Casimir inequalities for the spin-(½, 1) Heisenberg asymmetric sawtooth chain

Each cell n ∈ ℤ has spins aₙ and bₙ of lengths ½ and 1 (ħ = 1), and

H = Σₙ [2 aₙ·bₙ + 4 bₙ·aₙ₊₁ + aₙ·aₙ₊₁].

Bound the ground-state energy per cell, e, in exact rationals by adding angular momenta.

Bounds and percentage ranges are rounded outwards (lower ends down, upper ends up), but a fraction's decimal after ≈ is rounded to the nearest. The gap and percentages come from the printed bounds.

Averaged over n, let x = ⟨aₙ·bₙ⟩, y = ⟨bₙ·aₙ₊₁⟩ and z = ⟨aₙ·aₙ₊₁⟩, so that e = 2x + 4y + z. A block here is two groups of spins, with one coupling inside each and one between them. The pairs in a group of total length A add up to [A(A + 1) − Σs(s + 1)]/2, and groups of lengths A ≥ B have a scalar product in [−B(A + 1), AB]. A block's lowest level is a linear inequality on the means, and a linear program combines these.

Single bonds give x ≥ −1, y ≥ −1 and z ≥ −3/4, so e ≥ −2 − 4 − 3/4 = −27/4 = −6.75.

Blocks of three spins:
- a₂·(b₁ + b₂) ≥ −½×(2 + 1), so x + y ≥ −3/2 (the last optimum had −2).
- With a₁ + b₁ of length ½ or 3/2, 3 a₂·(a₁ + b₁) + a₁·b₁ is at least −9/4 − 1 = −13/4 or −15/4 + 1/2 = −13/4, so x + 3y + 3z ≥ −13/4 (was −25/4).
Then e = (5/3)(x + y) + (1/3)(x + 3y + 3z) + (4/3)y ≥ −5/2 − 13/12 − 4/3 = −59/12 ≈ −4.9167. An optimal point is x = −1/2, y = −1, z = 1/12. Such blocks of four, five or six gain nothing in x, y and z alone.

Bring in the uncoupled p = ⟨bₙ·bₙ₊₁⟩ and q = ⟨bₙ·aₙ₊₂⟩, which must cancel in the end:
- With b₁ + b₂ + a₃ of length ½, 3/2 or 5/2, 3 a₂·(b₁ + b₂ + a₃) + b₁·b₂ + b₁·a₃ + b₂·a₃ is at least −9/4 − 2 = −17/4, −15/4 − 1/2 = −17/4 or −21/4 + 2 = −13/4, so 3x + 4y + 3z + p + q ≥ −17/4.
- With b₂ + a₃ of length ½ or 3/2, −3 b₁·(b₂ + a₃) + 2 b₂·a₃ is at least −3/2 − 2 = −7/2 or −9/2 + 1 = −7/2, so 2y − 3p − 3q ≥ −7/2.
Then e = (x + y) + (1/3)(3x + 4y + 3z + p + q) + (13/9)y + (1/9)(2y − 3p − 3q) ≥ −3/2 − 17/12 − 13/9 − 7/18 = −19/4 = −4.75. An optimal point is x = −1/2, y = −1, z = 1/4, p = 1, q = −1/2.

All two-group blocks of up to six among seven consecutive spins (ordered a₁, b₁, a₂, …), with 12 unknowns, stay at −19/4. The uncoupled p and q were picked with hindsight, by trying subsets of the means in this program's certificate.

From above, take products of blocks in which two groups at full length are coupled to their least total spin. The projection theorem gives the moments, and a bond between blocks has their product. Periods of 1, 2, 3 and 4 cells were searched.
- Single spins, repeated every cell: point a₁ up and b₁ down. Then x = −1/2, y = −1/2 and z = 1/4, so e ≤ −11/4 = −2.75.
- Pairs, repeated every cell: couple b₁ with a₂ to total spin ½, pointing up, so that ⟨b₁·a₂⟩ = −1, ⟨bᶻ₁⟩ = 2/3 and ⟨aᶻ₂⟩ = −1/6. Then x = −1/9, y = −1 and z = 1/36, so e ≤ −151/36 ≈ −4.1944.
- Up to five spins: nothing lower was found.

Numerically, locally translation-invariant density matrices on 9 spins certify e ≥ −4.45078 (2 s for the best cluster tried), and a matrix-product state of bond dimension 32 certifies e ≤ −4.45069 (0.5 s). The gap between the rational bounds −19/4 and −151/36 is 0.556, about 12% of |e| ≈ 4.45069. By the numerical bounds, the rational lower bound's own error is 53 to 54% of that gap.

The matrix-product state has x = −0.4282, y = −0.9302, z = 0.1265, p = 0.7292 and q = −0.2459 (uncertified). Its excess over −19/4 is the sum of each inequality's slack times its multiplier:

inequality | slack | multiplier | product
x + y ≥ −3/2 | 0.1416 | 1 | 0.1416
3x + 4y + 3z + p + q ≥ −17/4 | 0.1074 | 1/3 | 0.0358
y ≥ −1 | 0.0698 | 13/9 | 0.1008
2y − 3p − 3q ≥ −7/2 | 0.1897 | 1/9 | 0.0211

These products, from the rounded means, add up to 0.2993.

With coupling J on the z bonds, e = 2x + 4y + Jz. Keep to coupled pairs. Other blocks then matter too:
- With a₁ + a₂ of length 0 or 1, b₁·(a₁ + a₂) + 2 a₁·a₂ is at least 0 − 3/2 = −3/2 or −2 + 1/2 = −3/2, so x + y + 2z ≥ −3/2.
- a₂·(a₁ + b₁ + a₃) ≥ −½×(2 + 1), so y + 2z ≥ −3/2.
- a₂·(a₁ + a₃) ≥ −½×(1 + 1), so z ≥ −1/2.

J | optimal x, y, z | e ≥
0 to 3 | −1/2, −1, 1/12 | −5 + (1/12)J
3 to 5 | −5/8, −7/8, 0 | −19/4
5 to 8 | 0, −2/3, −5/12 | −8/3 − (5/12)J
8 to 16 | 0, −1/2, −1/2 | −2 − (1/2)J